Hydrogen in a hemisphere with a harmonic potential: local-energy bounds

In atomic units, H = −½∇² − 1/r + 0.00125r² acts in the 3D continuum region r < 6, z > 0, with ψ = 0 at r = 6 and ψ = 0 on the flat part of the boundary. Bound E, the lowest level with the angular factor cos θ, from both sides. Levels are counted within that sector.

Bounds, including intermediate ones, are rounded outwards (lower ones down, upper ones up). Gaps and shortfalls come from the printed numbers.

The term 0.00125r² is at least 0. Removing the wall at r = 6 lowers every level, to the Coulomb level n = 1 + 1 = 2, so E ≥ −1²/(2·2²) = −0.1250. A share 0.67 of the kinetic energy holds −1/r above its level n = 2, −0.125/0.67. The other 0.33 sees the empty cavity, whose lowest level exceeds 0.2804, so E ≥ 0.33·0.2804 − 0.125/0.67 ≥ −0.09404. The tangent 1/r ≤ 1/r² + 1/4 turns the empty cavity's Bessel order 3/2 into 1/2. That function's first positive zero exceeds 3.141, so E ≥ 3.141²/72 − 1/4 ≥ −0.1130.

The angular factor is an eigenfunction of the angular Laplacian with eigenvalue −2. Put r = 6x and write the radial function as r f(x). On 0 < x < 1,
  Hf = [−25x f″ − 100f′ − (300 − 81x³)f]/(1800x).
The boundary condition is f(1) = 0. If f > 0 inside, E lies between the extremes of the local energy e = Hf/f (Barta). For e to stay finite, f needs f′(0) = −3f(0) (the cusp) and f″(1) = −4f′(1).

For f = a₀ + a₁x + a₂x² + a₃x³ that means 3a₀ + a₁ = 0, a₀ + a₁ + a₂ + a₃ = 0 and 2a₁ + 5a₂ + 9a₃ = 0, so f = 1 − 3x + 3x² − x³ = (1 − x)(1 − 2x + x²). It has a multiple zero at an end, and gives no two-sided bound.

Degree 4 allows:
  f = (1 − x)(9 − 18x + 14x² − 4x³) = 9 − 27x + 32x² − 18x³ + 4x⁴,
  f′ = −27 + 64x − 54x² + 16x³,
  f″ = 64 − 108x + 48x²,
  1800x·Hf = 100x − 1500x² + 3329x³ − 3387x⁴ + 2592x⁵ − 1458x⁶ + 324x⁷,
  e = (100 − 1400x + 1929x² − 1458x³ + 1134x⁴ − 324x⁵)/(16200 − 32400x + 25200x² − 7200x³).
Expand both polynomials in x^j(1 − x)^(5 − j):
j | numerator | denominator | ratio
0 | 100 | 16200 | 0.0062
1 | −900 | 48600 | −0.0185
2 | −2671 | 57600 | −0.0464
3 | −3071 | 36000 | −0.0853
4 | −1095 | 12600 | −0.0869
5 | −19 | 1800 | −0.0106
The denominators are positive, so f has no other zero and e is a weighted mean of the ratios. Rows 4 and 0, rounded outwards, prove −0.0870 ≤ E ≤ 0.0062. Subdivision sharpens that to −0.0653 ≤ E ≤ 0.0062, with e least near x = 0.75.

Degree 6 does better:
  f = (1 − x)(24 − 48x + 45x² − 26x³ + 10x⁴ − 2x⁵) = 24 − 72x + 93x² − 71x³ + 36x⁴ − 12x⁵ + 2x⁶,
  f′ = −72 + 186x − 213x² + 144x³ − 60x⁴ + 12x⁵,
  f″ = 186 − 426x + 432x² − 240x³ + 60x⁴,
  1800x·Hf = −1650x + 4050x² − 1956x³ − 4632x⁴ + 8433x⁵ − 6351x⁶ + 2916x⁷ − 972x⁸ + 162x⁹,
  e = (−550 + 800x + 148x² − 1396x³ + 1415x⁴ − 702x⁵ + 270x⁶ − 54x⁷)/(14400 − 28800x + 27000x² − 15600x³ + 6000x⁴ − 1200x⁵).
Expand both polynomials in x^j(1 − x)^(7 − j):
j | numerator | denominator | ratio
0 | −550 | 14400 | −0.0382
1 | −3050 | 72000 | −0.0424
2 | −6602 | 156600 | −0.0422
3 | −7906 | 191400 | −0.0413
4 | −5939 | 141600 | −0.0419
5 | −2903 | 63600 | −0.0456
6 | −783 | 16200 | −0.0483
7 | −69 | 1800 | −0.0383
Rows 6 and 0, rounded outwards, prove −0.0484 ≤ E ≤ −0.0381. Subdivision sharpens that to −0.0446 ≤ E ≤ −0.0381, with e least near x = 0.81.

The next level in the sector is Δ ≈ 0.480 higher. Polynomials fitted to flatten e about a numerical solution's energy, checked exactly, give:
degree | lower | upper | gap/Δ | seconds
5 | −0.049 | −0.035 | 0.029 | 0.007
7 | −0.04266 | −0.04237 | 6.0e-4 | 0.01
9 | −0.0425173 | −0.0425140 | 6.9e-6 | 0.01
11 | −0.042515690 | −0.042515652 | 7.9e-8 | 0.02

At E ≈ −0.04252 the eigenfunction's series begins 1 − 3x + 3.91x² − 3.11x³ + 1.88x⁴ − 1.04x⁵, and f/24 begins 1 − 3x + 3.88x² − 2.96x³ + 1.5x⁴ − 0.5x⁵. The printed f of degree 6 has ⟨r⟩ ≈ 3.049, against 3.053 for the eigenfunction (both uncertified). Its bounds are 0.014 Δ apart, while its mean energy is only 3.9e-6 Δ above E (from unrounded values). The comparison bounds fall short of the best upper bound by 0.17 Δ (free atom), 0.11 Δ (shared kinetic energy) and 0.15 Δ (inverse-square tangent).

Local-energy bounds on the same level with ∂ψ/∂r = −σψ at r = 6:
σ | lower | upper
0 | −0.14832 | −0.14831
0.2 | −0.11791 | −0.11790
2 | −0.06046 | −0.06045
∞ (ψ = 0) | −0.04252 | −0.04251